Anticommuting sets for a Kitaev–Γ model on an open chain of four sites

Each site has a spin ½ with Pauli matrices X, Y, Z, and a string is a product of these. Enclose the lowest eigenvalue E₀ of
  (a) H = −Z₁Z₂ − X₂X₃ − Z₃Z₄ − X₁Y₂ − Y₁X₂ − Y₂Z₃ − Z₂Y₃ − X₃Y₄ − Y₃X₄
  (b) H = −4Z₁Z₂ − X₂X₃ − 4Z₃Z₄ + 2X₁Y₂ + 2Y₁X₂ − Y₂Z₃ − Z₂Y₃ + 2X₃Y₄ + 2Y₃X₄
  (c) H = −X₁X₂ − Z₂Z₃ − X₃X₄ + 2Y₁Z₂ + 2Z₁Y₂ + 2X₂Y₃ + 2Y₂X₃ + 2Y₃Z₄ + 2Z₃Y₄

Bounds are rounded outwards (lower ones down, upper ones up). Percentages come from the rounded numbers as printed.

(a) Giving each term its own lowest eigenvalue, E₀ ≥ −9. These terms anticommute:
  Z₁Z₂ with X₂X₃, Y₂Z₃
  X₂X₃ with Z₃Z₄, X₁Y₂, Y₃X₄
  Z₃Z₄ with Z₂Y₃
  X₁Y₂ with Z₂Y₃
  Y₁X₂ with Y₂Z₃, Z₂Y₃
  Y₂Z₃ with X₃Y₄, Y₃X₄
  Z₂Y₃ with X₃Y₄
A sum Σ aP of mutually anticommuting strings squares to Σ a², so it is at least −√(Σ a²). Splitting the terms into such groups,
  −X₂X₃ − Y₃X₄ ≥ −√(1 + 1) = −√2
  −Y₂Z₃ − X₃Y₄ ≥ −√(1 + 1) = −√2
  −Z₂Y₃ − Z₃Z₄ ≥ −√(1 + 1) = −√2
  −Y₁X₂ − Z₁Z₂ − X₁Y₂ ≥ −3 (term by term)
and E₀ ≥ −3 − 3√2 ≥ −7.2427.

Putting a = ⟨P⟩ gives Σ⟨P⟩² ≤ 1 on any such set. These inequalities can be added with weights, even where the sets overlap. The weighted sets
  1 × {Z₁Z₂, X₂X₃}
  1 × {X₂X₃, X₁Y₂}
  1 × {Y₁X₂, Y₂Z₃}
  1 × {Y₂Z₃, Y₃X₄}
  1 × {Z₃Z₄, Z₂Y₃}
  1 × {Z₂Y₃, X₃Y₄}
add up to ⟨Z₁Z₂⟩² + 2⟨X₂X₃⟩² + ⟨Z₃Z₄⟩² + ⟨X₁Y₂⟩² + ⟨Y₁X₂⟩² + 2⟨Y₂Z₃⟩² + 2⟨Z₂Y₃⟩² + ⟨X₃Y₄⟩² + ⟨Y₃X₄⟩² ≤ 6. By Cauchy–Schwarz, with each squared coupling divided by its coefficient in that sum,
  ⟨H⟩² ≤ 6·(1 + 1/2 + 1 + 1 + 1 + 1/2 + 1/2 + 1 + 1) = 45,
so E₀ ≥ −3√5 ≥ −6.7083.

For an upper bound, start from the state with Y₁X₂ = Z₁Z₂ = Y₃X₄ = X₃Y₄ = 1. With c = cos θ and s = sin θ, U = exp(iθG/2) has U†PU = cP + i·sPG if P anticommutes with G. Apply U in turn for
  G = Z₁Y₂X₃, c₁ = 24/25, s₁ = −7/25
  G = Y₁Z₂Z₃, c₂ = 24/25, s₂ = −7/25
  G = Z₂Z₃Y₄, c₃ = 24/25, s₃ = −7/25
Only products of the fixed strings have nonzero means in the starting state, so ⟨Z₁Z₂⟩ = ⟨Y₃X₄⟩ = c₁c₂ = 576/625, ⟨X₂X₃⟩ = −s₁ = 7/25, ⟨Z₃Z₄⟩ = ⟨X₁Y₂⟩ = c₁c₃ = 576/625, ⟨Y₁X₂⟩ = ⟨X₃Y₄⟩ = c₂c₃ + s₁s₂s₃ = 14057/15625, ⟨Y₂Z₃⟩ = −s₂c₃ + s₁c₂s₃ = 5376/15625, ⟨Z₂Y₃⟩ = s₁s₂c₃ − c₂s₃ = 5376/15625. This gives ⟨H⟩ = −576/625 − 7/25 − 576/625 − 576/625 − 14057/15625 − 5376/15625 − 5376/15625 − 14057/15625 − 576/625 ≤ −6.4538.

Hence −6.7083 ≤ E₀ ≤ −6.4538, a gap of 3.9% of the trial energy's depth below the spectrum's mean (at 0). Numerically (uncertified) E₀ ≈ −6.4641, so the lower bound has 96% of the slack. In the numerical ground state the sets have Σ⟨P⟩² ≈ 0.94, 0.94, 0.94, 0.94, 0.94, 0.94. Equality in the bound would need, among other things, ⟨X₂X₃⟩ ≈ 0.45, ⟨Y₂Z₃⟩ ≈ 0.45 and ⟨Z₂Y₃⟩ ≈ 0.45, where that state has 0.33, 0.33 and 0.33.

(b) Term by term, E₀ ≥ −19. Grouping the terms,
  −4Z₁Z₂ − X₂X₃ ≥ −√(16 + 1) = −√17
  −Y₂Z₃ + 2Y₃X₄ ≥ −√(1 + 4) = −√5
  −Z₂Y₃ − 4Z₃Z₄ ≥ −√(1 + 16) = −√17
  2Y₁X₂ + 2X₁Y₂ + 2X₃Y₄ ≥ −6 (term by term)
and E₀ ≥ −6 − √5 − 2√17 ≥ −16.4823.

The weighted sets
  2 × {Z₁Z₂, X₂X₃}
  1 × {X₂X₃, X₁Y₂}
  1 × {Y₁X₂, Y₂Z₃}
  1 × {Y₂Z₃, Y₃X₄}
  2 × {Z₃Z₄, Z₂Y₃}
  1 × {Z₂Y₃, X₃Y₄}
add up to 2⟨Z₁Z₂⟩² + 3⟨X₂X₃⟩² + 2⟨Z₃Z₄⟩² + ⟨X₁Y₂⟩² + ⟨Y₁X₂⟩² + 2⟨Y₂Z₃⟩² + 3⟨Z₂Y₃⟩² + ⟨X₃Y₄⟩² + ⟨Y₃X₄⟩² ≤ 8. By Cauchy–Schwarz,
  ⟨H⟩² ≤ 8·(16/2 + 1/3 + 16/2 + 4 + 4 + 1/2 + 1/3 + 4 + 4) = 796/3,
so E₀ ≥ −16.2891.

For an upper bound, take the state with Y₁X₂ = Y₃X₄ = −1, Z₁Z₂ = Z₃Z₄ = 1. Only products of the fixed strings have nonzero means, so ⟨X₂X₃⟩ = ⟨Y₂Z₃⟩ = ⟨Z₂Y₃⟩ = 0, ⟨X₁Y₂⟩ = ⟨X₃Y₄⟩ = −1. This gives ⟨H⟩ = −4 − 4 + 2·(−1) + 2·(−1) + 2·(−1) + 2·(−1) = −16.

Hence −16.2891 ≤ E₀ ≤ −16, a gap of 1.8% of the trial energy's depth below the spectrum's mean (at 0). Numerically E₀ ≈ −16.1551, so the upper bound has 54% of the slack. In the ground state the sets have Σ⟨P⟩² ≈ 0.99, 0.99, 0.99, 0.99, 0.99, 0.99. Equality in the bound would need, among other things, ⟨Y₂Z₃⟩ ≈ 0.25, ⟨X₂X₃⟩ ≈ 0.16 and ⟨Z₂Y₃⟩ ≈ 0.16, where that state has 0.11, 0.10 and 0.11.

(c) Term by term, E₀ ≥ −15. These terms anticommute:
  X₁X₂ with Z₂Z₃, Y₂X₃
  Z₂Z₃ with X₃X₄, Z₁Y₂, Y₃Z₄
  X₃X₄ with X₂Y₃
  Y₁Z₂ with X₂Y₃, Y₂X₃
  Z₁Y₂ with X₂Y₃
  X₂Y₃ with Z₃Y₄
  Y₂X₃ with Y₃Z₄, Z₃Y₄
Grouping the terms,
  2Z₁Y₂ − Z₂Z₃ ≥ −√(4 + 1) = −√5
  2Y₂X₃ + 2Y₃Z₄ ≥ −√(4 + 4) = −2√2
  2X₂Y₃ + 2Z₃Y₄ ≥ −√(4 + 4) = −2√2
  −X₁X₂ + 2Y₁Z₂ − X₃X₄ ≥ −4 (term by term)
and E₀ ≥ −4 − 4√2 − √5 ≥ −11.8930.

The weighted sets
  1 × {X₁X₂, Y₂X₃}
  2 × {Y₁Z₂, Y₂X₃}
  1 × {Z₂Z₃, Z₁Y₂}
  1 × {Z₁Y₂, X₂Y₃}
  1 × {X₃X₄, X₂Y₃}
  1 × {Y₂X₃, Y₃Z₄}
  1 × {Z₂Z₃, Y₃Z₄}
  2 × {X₂Y₃, Z₃Y₄}
add up to ⟨X₁X₂⟩² + 2⟨Z₂Z₃⟩² + ⟨X₃X₄⟩² + 2⟨Y₁Z₂⟩² + 2⟨Z₁Y₂⟩² + 4⟨X₂Y₃⟩² + 4⟨Y₂X₃⟩² + 2⟨Y₃Z₄⟩² + 2⟨Z₃Y₄⟩² ≤ 10. By Cauchy–Schwarz,
  ⟨H⟩² ≤ 10·(1 + 1/2 + 1 + 4/2 + 4/2 + 4/4 + 4/4 + 4/2 + 4/2) = 125,
so E₀ ≥ −5√5 ≥ −11.1804.

For an upper bound, start from the state with Y₁Z₂ = Z₁Y₂ = Y₃Z₄ = Z₃Y₄ = −1. Apply U in turn for
  G = X₂X₃Y₄, c₁ = 24/25, s₁ = 7/25
  G = Y₂Z₃Z₄, c₂ = 24/25, s₂ = 7/25
  G = Z₂X₃Z₄, c₃ = 40/41, s₃ = 9/41
Then ⟨X₁X₂⟩ = c₂c₃ − s₁s₂s₃ = 23559/25625, ⟨Z₂Z₃⟩ = s₁s₂c₃ + c₂s₃ = 1472/5125, ⟨X₃X₄⟩ = c₁c₃ = 192/205, ⟨Y₁Z₂⟩ = ⟨Z₃Y₄⟩ = −c₁c₂ = −576/625, ⟨Z₁Y₂⟩ = −c₁c₃ = −192/205, ⟨X₂Y₃⟩ = −s₁ = −7/25, ⟨Y₂X₃⟩ = −s₂c₃ − s₁c₂s₃ = −8512/25625, ⟨Y₃Z₄⟩ = −c₂c₃ + s₁s₂s₃ = −23559/25625. This gives ⟨H⟩ = −23559/25625 − 1472/5125 − 192/205 + 2·(−576/625) + 2·(−192/205) + 2·(−7/25) + 2·(−8512/25625) + 2·(−23559/25625) + 2·(−576/625) = −2207/205 ≤ −10.7658.

Hence −11.1804 ≤ E₀ ≤ −10.7658, a gap of 3.9% of the trial energy's depth below the spectrum's mean (at 0). Numerically E₀ ≈ −10.7850, so the lower bound has 95% of the slack. In the ground state the sets have Σ⟨P⟩² ≈ 0.96, 0.93, 0.93, 0.96, 0.96, 0.96, 0.93, 0.93. Equality in the bound would need, among other things, ⟨X₂Y₃⟩ ≈ −0.45, ⟨Y₂X₃⟩ ≈ −0.45 and ⟨Z₂Z₃⟩ ≈ 0.45, where that state has −0.35, −0.35 and 0.29.